The vertical singlet–triplet gap of CN⁺, by partitioning

CN⁺ has a bond of 1.23 Å, with z pointing from C to N. Ĥ is the Coulomb Hamiltonian of 8 electrons (4 more are frozen) in 8 orbitals: 3σ² 4σ² 1π³ 5σ¹ of Hartree–Fock (ROHF) in cc-pVTZ, and the 3 virtual combinations closest to the STO-3G space. Its rounded integrals define a finite-basis problem, not the continuum one. Energies are in mEh, with totals counted from E(ROHF) = −91.764 Eh. The spin-averaged Fock levels are 3σ −1633 (59% on N), 4σ −1017 (88% on N), 1π −893/−669, 5σ −707 (94% on C), 2π −158/−123 and 6σ 502 (54% on C). Percentages are uncertified weights of orbitals on atoms and, below, of vectors in excitations i → a of the ROHF determinant (only the largest are listed). The active orbitals are then relaxed to minimize the mean energy of the two states below (CASSCF), and keep their names.

Bound G = E(triplet) − E(singlet) between the lowest states of each spin in these orbitals (labels in C₂v), from growing sets of perturbatively selected configurations. Bounds are rounded outwards. Widths are taken from the printed bounds; other table entries, intermediate steps and diagnostics use unrounded values.

As an exception, the bounds on G come from the printed bounds on the two energies. The Ritz bound U is rounded up.

Each set starts from the heaviest configuration in its spin's lowest state, as found by an untimed diagonalization. The kept configurations give a Ritz bound U, with residual r. Replacing Ĥ's block among the others by anything smaller gives a lower bound, as a small Schur complement. Two choices are a flat floor q, and a scaled diagonal U + κ(D − U), with D each configuration's mean energy. The best q and κ are found from that whole block, and proved by Cholesky factorizations. For small r, the scaled bound is usually about U − e₂/κ, where e₂ = Σr²/(D − U) is the second-order correction.

The singlet (492 ¹A₁ states) starts from 4σ → 1π. Left outside is a state that is 53% 5σ → 1π, too low for a useful κ. With a residual norm of 678.10 and q = −27, the flat bound is 92.94 − √(119.94² + 678.10²) ≈ −595.7.
kept | ms | U | ‖r‖ | q | flat bound | e₂ | κ | scaled bound | state that limits κ
1 | 39 | 212.9 | 678 | −27 | −595.7 | – | – | – | 53% 5σ → 1π
6 | 70 | 22.6 | 510 | 216 | −464.9 | 205 | 0.20 | −436.8 | 47% 4σ² → 1π 5σ
15 | 110 | −38.6 | 410 | 264 | −389.3 | 101 | 0.28 | −342.8 | 59% 4σ² → 1π 5σ
45 | 89 | −108.9 | 282 | 497 | −405.5 | 34.2 | 0.52 | −226.9 | 16% 1π² → 5σ 2π
104 | 110 | −131.6 | 179 | 498 | −340.6 | 11.8 | 0.57 | −158.3 | 46% 1π² → 5σ 2π
224 | 190 | −141.6 | 79.6 | 942 | −150.5 | 1.91 | 0.71 | −144.8 | 31% 4σ² 1π → 5σ 2π²
With 104 kept, the scaled bound is 15 under the uncertified −143.658, and the flat one 200. Plain U − e₂ is no bound: with 15 kept it gives −139.6, above that −143.658.

The triplet (592 ³B₂ states) starts from ROHF's occupations. Left outside is a state that is 72% 4σ → 5σ, too low for a useful κ. With a residual norm of 484.11 and q = −1, the flat bound is 3.54 − √(4.54² + 484.11²) ≈ −480.6.
kept | ms | U | ‖r‖ | q | flat bound | e₂ | κ | scaled bound | state that limits κ
1 | 73 | 8.1 | 484 | −1 | −480.6 | – | – | – | 72% 4σ → 5σ
5 | 130 | −52.8 | 356 | 0 | −405.4 | 78.2 | 0.10 | −348.0 | 69% 4σ → 5σ
20 | 120 | −72.3 | 313 | 34 | −494.6 | 56.4 | 0.18 | −394.1 | 65% 4σ → 5σ
52 | 130 | −111.3 | 207 | 240 | −360.7 | 19.9 | 0.54 | −153.8 | 35% 1π → 2π
122 | 140 | −126.6 | 127 | 255 | −238.6 | 5.97 | 0.57 | −138.8 | 48% 4σ 1π → 5σ 2π
266 | 270 | −131.0 | 72.4 | 272 | −277.4 | 1.73 | 0.60 | −134.4 | 55% 4σ 1π → 5σ 2π
With 122 kept, the scaled bound is 5.9 under the uncertified −132.905, and the flat one 110. Plain U − e₂ is no bound: with 5 kept it gives −131.0, above that −132.905. Ignoring the signs outside the kept 122, as Gershgorin's discs do, would cut κ from 0.57 to −0.21.

Factorizations show that no other symmetry of either spin in this space falls below its bound. Row by row, with the better lower bound, G lies in [−693.5, 603.8], [−370.6, 384.0], [−355.5, 270.5], [−44.9, 115.6], [−7.2, 31.7] and [7.2, 13.8]. The last is [0.19, 0.38] eV, with a width of 61% of the uncertified |G| = 10.75 mEh. In this space the singlet is lower, as row 6 is the first to show, although the starting configurations, 204.8 apart, have the opposite order.

Varying C–N, with new orbitals and about 45% kept:
C–N | singlet | energy | triplet | energy | G
1.10 Å | ¹A₁, 62% 4σ → 1π | [−132.5, −130.9] | ³B₂, 90% ROHF's occupations | [−92.2, −90.6] | [38.7, 41.9]
1.23 Å | ¹A₁, 48% 4σ → 1π | [−144.8, −141.6] | ³B₂, 86% ROHF's occupations | [−134.4, −131.0] | [7.2, 13.8]
1.40 Å | ¹A₁, 53% 5σ → 1π | [−98.2, −91.9] | ³B₂, 83% ROHF's occupations | [−115.9, −111.5] | [−24.0, −13.3]
1.70 Å | ¹A₂, 78% 1π → 5σ | [−11.2, −6.2] | ³A₂, 82% 1π → 5σ | [−55.2, −48.4] | [−49.0, −37.2]
2.00 Å | ¹A₂, 66% 1π → 5σ | [10.9, 43.7] | ³A₂, 70% 1π → 5σ | [−65.2, −3.8] | [−108.9, −14.7]

So G falls at each step up to 1.70 Å, and it has opposite signs at 1.23 Å and 1.40 Å.